Local-energy lower bounds in the M = 0⁻ sector of charges −2, −1, +5 with masses 3, 1, 3 in a plane

Particles 1, 2 and 3 have charges −2, −1, +5 and masses 3, 1, 3, and move in a continuous plane, with 1/r potentials. With ħ = 1,
H = p₁²/6 + p₂²/2 + p₃²/6 − 10/r₁ − 5/r₂ + 2/r₁₂,
where r₁ and r₂ are measured from particle 3 and p₃ = −p₁ − p₂.
The M = 0⁻ sector has angular momentum 0 and odd parity under reflection. It has no s orbitals, so its continuum starts at E∞ = −100/3, the 2p energy of the pair (1, 3), whose reduced mass is 1.5. Bound the bottom E₁ of its spectrum from below without knowing any higher level, with gaps relative to the binding energy B = E∞ − E₁.

Bounds and the final range are rounded outwards (lower ends down, upper ends up). Gaps come from the printed numbers.

Barta's inequality. Every function of the sector is A times a function of r₁, r₂, r₁₂, with A = x₁y₂ − y₁x₂. Take φ = N exp(−S) with N = A, which needn't be normalizable. Writing ψ = φf gives ⟨H⟩ = ∫ |φ|² Σᵢ|∇ᵢf|²/(2mᵢ) + ⟨Hφ/φ⟩, so E₁ is at least the infimum of the local energy Hφ/φ = V + Σᵢ(ΔᵢS − |∇ᵢS|² + 2∇ᵢS·∇ᵢN/N)/(2mᵢ), as the kinetic energy annihilates N. The poles of the potential V cancel if S's slope in each distance is exactly that pair's reduced mass times its attraction, divided by ½ (in a plane) plus the order of N's zero where that pair meets, here 1.5 × 10/1.5, 0.75 × 5/1.5 and −0.75 × 2/1.5. That gives S₀ = 10r₁ + 2.5r₂ − r₁₂ and, with θᵢ the angle at particle i,
Hφ/φ = −229/6 + (10/3) cos θ₁ + 2.5 cos θ₂ − (25/3) cos θ₃.
This is least on a straight line, since a stationary triangle would need all three cosines' coefficients to share a strict sign. With particle 1, 2 or 3 in the middle it is −142/3, −137/3 or −24, so E₁ ≥ −142/3. Dropping the repulsion and p₃² gives −650/9, which is worse. From above, 140 Hylleraas terms give E₁ ≤ −35.0524, which sets the scale B ≈ 1.719.

Cubic corrections. Take S = S₀ + P/(ℓ² + r₁² + r₂²) with ℓ = 0.3, where the cubic P leaves those slopes unchanged wherever two particles meet. Hφ/φ is concave in P, so the best P solves a convex problem. Its terms were dropped one at a time, always the one least missed on a sample of triangles. The table admits them in the reverse order, and gives the best bound so far:
term added | E₁ ≥ | gap/B
r₂(r₁² − r₁₂²) | −142/3 | 7.1
r₂² | −47.1 | 7.0
[r₁r₂(r₁ + r₂ − r₁₂) + r₁₂(r₁² + r₂²)/2] | −46.4 | 6.6
r₁³ | −40.99 | 3.5
r₂³ | −39.68 | 2.7
r₁(r₂² − r₁₂²) | −39.06 | 2.3
r₁₂³ | −37.31 | 1.3
r₁² | −36.46 | 0.82
r₁₂² | −36.2 | 0.67
r₁₂(r₁² − r₂²) | −36.18 | 0.66
With all the terms, ℓ = 0.1 gives −36.63, ℓ = 0.7 gives −36.76 and ℓ = 2 gives −39.34.

Certificates. Clearing denominators turns Hφ/φ − E into a polynomial of degree 11, and its Bernstein coefficients are checked to be nonnegative on boxes of size and shape that cover all triangles, however large. With P's coefficients rounded, which can cost a little,
P = 0.17r₂² − 2.9r₁³ − 1.2r₂(r₁² − r₁₂²) + 0.75[r₁r₂(r₁ + r₂ − r₁₂) + r₁₂(r₁² + r₂²)/2] proves E₁ ≥ −41.05;
P = 0.21r₂² − 2.4r₁³ − 0.59r₂³ − 0.74r₁(r₂² − r₁₂²) − 0.92r₂(r₁² − r₁₂²) + 1.2[r₁r₂(r₁ + r₂ − r₁₂) + r₁₂(r₁² + r₂²)/2] proves E₁ ≥ −39.26;
P = 0.601r₁² + 0.265r₂² − 2.45r₁³ − 0.982r₂³ − 0.511r₁₂³ − 1.09r₁(r₂² − r₁₂²) − 1.43r₂(r₁² − r₁₂²) + 1.51[r₁r₂(r₁ + r₂ − r₁₂) + r₁₂(r₁² + r₂²)/2] proves E₁ ≥ −36.47. On a few triangles, the local energy of S₀ compares as follows with that for the last P, whose three parts use the unrounded slopes:
r₁, r₂, r₁₂ | Hφ/φ for S₀ | S's three slopes | V | terms linear in S | quadratic term | Hφ/φ
0.1, 0.2, 0.3 | −24.0 | 10.5, 3.13, −0.239 | −118.3 | 135.4 | −30.9 | −13.8
0.1, 0.5, 0.4 | −47.3 | 10.1, 1.76, 0.528 | −105.00 | 110.13 | −41.27 | −36.14
0.1, 0.5, 0.6 | −24.0 | 10.2, 2.01, 0.593 | −106.67 | 110.74 | −33.91 | −29.84
0.2, 0.1, 0.1 | −45.7 | 9.63, 2.69, −0.540 | −80.0 | 89.9 | −44.3 | −34.4
0.2, 0.3, 0.4 | −31.6 | 9.79, 2.53, 0.272 | −61.67 | 63.44 | −35.45 | −33.68
0.4, 0.5, 0.1 | −47.3 | 9.06, 2.21, −0.555 | −15.0 | 20.9 | −37.9 | −32.0
0.5, 0.2, 0.4 | −41.3 | 7.86, 2.90, 0.283 | −40.0 | 46.1 | −31.7 | −25.6
0.6, 0.8, 1 | −34.2 | 8.41, 1.99, 0.920 | −20.9 | 18.7 | −29.8 | −32.0

What holds the cubic bound down at ℓ = 0.3. The dual optimum (uncertified) is a distribution over the triangles where Hφ/φ is least. Each row merges nearby triangles and shows the heaviest:
weight | r₁, r₂, r₁₂
66% | 0.194, 0.598, 0.672
12% | infinitely large, as 1.00 : 1.00 : ≈ 0 (flat)
7% | infinitely large, as ≈ 0 : 1.00 : 1.00 (flat)
6% | 0.170, 0.170, ≈ 0 (flat)
4% | ≈ 0, 0.609, 0.609 (flat)
4% | 0.062, 0.484, 0.422 (flat)
1% | all others

Higher degrees. Take S = S₀ + P/(ℓ² + r₁² + r₂²)ⁿ, with P of degree 2n + 1 and ℓ from a coarse scan:
n | coefficients | ℓ | E₁ ≥ | gap/B | seconds
1 | 10 | 0.3 | −36.18 | 0.66 | 2
2 | 40 | 0.2 | −35.1302 | 0.045 | 10
3 | 98 | 0.2 | −35.0632 | 0.0063 | 90
So −35.0632 ≤ E₁ ≤ −35.0524. The binding energy lies between 1.7190 and 1.7299.